The transverse-field Ising model on a 15-site fragment of the kagome lattice, at Γ = 1

With Pauli matrices on 15 sites, H = C − Γ Σ Xᵢ and C = Σ J ZᵢZⱼ over 20 bonds:
J = 2 on 2–6, 10–14
J = 1 on 2–3, 3–6, 5–7, 7–8, 8–9, 9–11, 10–13, 13–14
J = −1 on 1–3, 1–4, 3–4, 6–8, 6–9, 7–10, 8–10, 12–13, 12–15, 13–15
Bound the lowest energy E₀.

Bounds are rounded outwards (lower ones down, upper ones up), and the values g(b) are rounded down before they are summed. Errors come from the printed bounds.

C is least, −14, in 72 configurations, such as {6…10} down, which frustrates 2–3, 7–8, 8–9, 13–14. So −14 − 15×1 = −29 ≤ E₀ ≤ −15, the energy with every X = 1. Give each site half of its bonds' energy, of size at most ½Σ|J|. Xᵢ anticommutes with that, so E₀ ≥ −2×√(1² + 0.5²) − 4×√(1² + 1²) − 4×√(1² + 1.5²) − 3×√(1² + 2²) − 2×√(1² + 2.5²) ≥ −27.198. That ignores frustration. Sharing out only 0.5C, and bounding the rest by C's minimum, E₀ ≥ −0.5×14 − 2×√(1² + 0.25²) − 4×√(1² + 0.5²) − 4×√(1² + 0.75²) − 3×√(1² + 1²) − 2×√(1² + 1.25²) ≥ −25.978.

No off-diagonal element is positive, so E₀ ≥ min Hψ/ψ over configurations, for any ψ > 0 (Barta). Take ψ = r^(C/2) with r = 0.713. If flipping site i raises C by 2bᵢ, then Hψ/ψ = Σ g(bᵢ) with g(b) = −b/2 − 0.713ᵇ, which is at least −2.685 at b = 5, −2.259 at 4, −1.863 at 3, −1.509 at 2, −1.213 at 1, −1 at 0, −0.903 at −1, −0.968 at −2, −1.259 at −3, −1.87 at −4, −2.927 at −5. The worst configuration at each value of C:
C | configurations | down spins of the worst | Hψ/ψ
−14 | 72 | {6…10} | 2g(5) + 6g(2) + 6g(1) + g(0) ≥ −22.702
−12 | 216 | {5…10} | 2g(5) + 6g(2) + 4g(1) + g(0) + 2g(−1) ≥ −22.082
−10 | 714 | {5…11} | 2g(5) + 6g(2) + 2g(1) + g(0) + 4g(−1) ≥ −21.462
−8 | 1620 | {5,6,8,9} | g(5) + g(3) + 5g(2) + 4g(1) + 2g(0) + 2g(−3) ≥ −21.463
−6 | 2702 | {1,3,4,7…11} | g(5) + g(4) + 5g(2) + 3g(1) + 2g(−1) + g(−2) + 2g(−3) ≥ −21.42
−4 | 4176 | {6,7,8,9} | g(5) + 5g(2) + 4g(1) + g(0) + g(−1) + g(−2) + g(−3) + g(−5) ≥ −22.139
−2 | 4922 | {5…9} | g(5) + 5g(2) + 3g(1) + g(0) + g(−1) + g(−2) + 2g(−3) + g(−5) ≥ −22.185
0 | 4796 | {1,4,7,8,9,10} | g(5) + 3g(2) + 4g(1) + 2g(0) + g(−1) + g(−2) + g(−3) + g(−4) + g(−5) ≥ −21.991
2 | 4606 | {1,4,7…11} | g(5) + 3g(2) + 3g(1) + 2g(0) + g(−1) + g(−2) + 2g(−3) + g(−4) + g(−5) ≥ −22.037
4 | 3544 | {1,3,4,5,7,8,9} | g(4) + 4g(2) + g(1) + g(0) + 3g(−1) + 3g(−3) + g(−4) + g(−5) ≥ −21.791
6 | 2382 | {7,8,9} | 4g(2) + 2g(1) + 2g(0) + 2g(−1) + 2g(−3) + g(−4) + 2g(−5) ≥ −22.51
8 | 1612 | {5,7,8,9} | 4g(2) + g(1) + 2g(0) + 2g(−1) + 3g(−3) + g(−4) + 2g(−5) ≥ −22.556
10 | 794 | {5,7,8,9,11} | 4g(2) + 2g(0) + 2g(−1) + 4g(−3) + g(−4) + 2g(−5) ≥ −22.602
12 | 384 | {1,4,5,7,8,9} | 2g(2) + g(1) + 3g(0) + 2g(−1) + 3g(−3) + 2g(−4) + 2g(−5) ≥ −22.408
14 | 174 | {1,4,5,7,8,9,11} | 2g(2) + 3g(0) + 2g(−1) + 4g(−3) + 2g(−4) + 2g(−5) ≥ −22.454
16 | 36 | {2,3,5,6,10,13,14} | g(1) + 4g(0) + 2g(−1) + 3g(−3) + 3g(−4) + 2g(−5) ≥ −22.26
18 | 18 | {2,3,6,10,13,14} | 4g(0) + 2g(−1) + 4g(−3) + 3g(−4) + 2g(−5) ≥ −22.306
So Barta's bound is E₀ ≥ −22.702.

The eigenvector certifies −20.41011 ≤ E₀ ≤ −20.41010. It has mean X ≈ 0.72, and weight ≈ 0.19 on the 72 minima of C. Optimized Barta and Rayleigh bounds, with sizes counted after symmetry, and errors from that upper end relative to the 5.4101 that it gains below −15:
  log ψ ∝ C (1 parameter): −22.687 (42%) and −20.273 (2.5%)
  a weight per bond (9 parameters, 0.2 s): −21.067 (12%) and −20.346 (1.2%)
  + ZᵢZⱼ at distance 2 (20 parameters, 0.6 s): −20.689 (5.2%) and −20.4013 (0.16%)
  + all ZᵢZⱼ (43 parameters, 1 s): −20.618 (3.8%) and −20.4059 (0.078%)
  + any function of each bᵢ (51 parameters, 3 s): −20.499 (1.6%) and −20.4089 (0.022%)
Minimizing ⟨H⟩ subject only to ⟨O†O⟩ ≥ 0 needs no enumeration. It gives −21.020 (11%; 136 moments) with O spanned by 1 and single Paulis, −20.992 (11%; 300 moments) with bond ZZ too and −20.423 (0.24%; 1902 moments, 3 s) with all bond strings.

The two simple lower bounds at other fields, each retuned, with wC shared out among the sites and the rest bounded by C's minimum:
Γ | w | anticommutation ≥ | r | Barta ≥ | E₀ ≤
0.25 | 0.15 | −17.01 | 0.524 | −15.47 | −14.57
3 | 1 | −50.78 | 0.8616 | −48.73 | −47.03
10 | 1 | −151.89 | 0.9525 | −151.27 | −150.63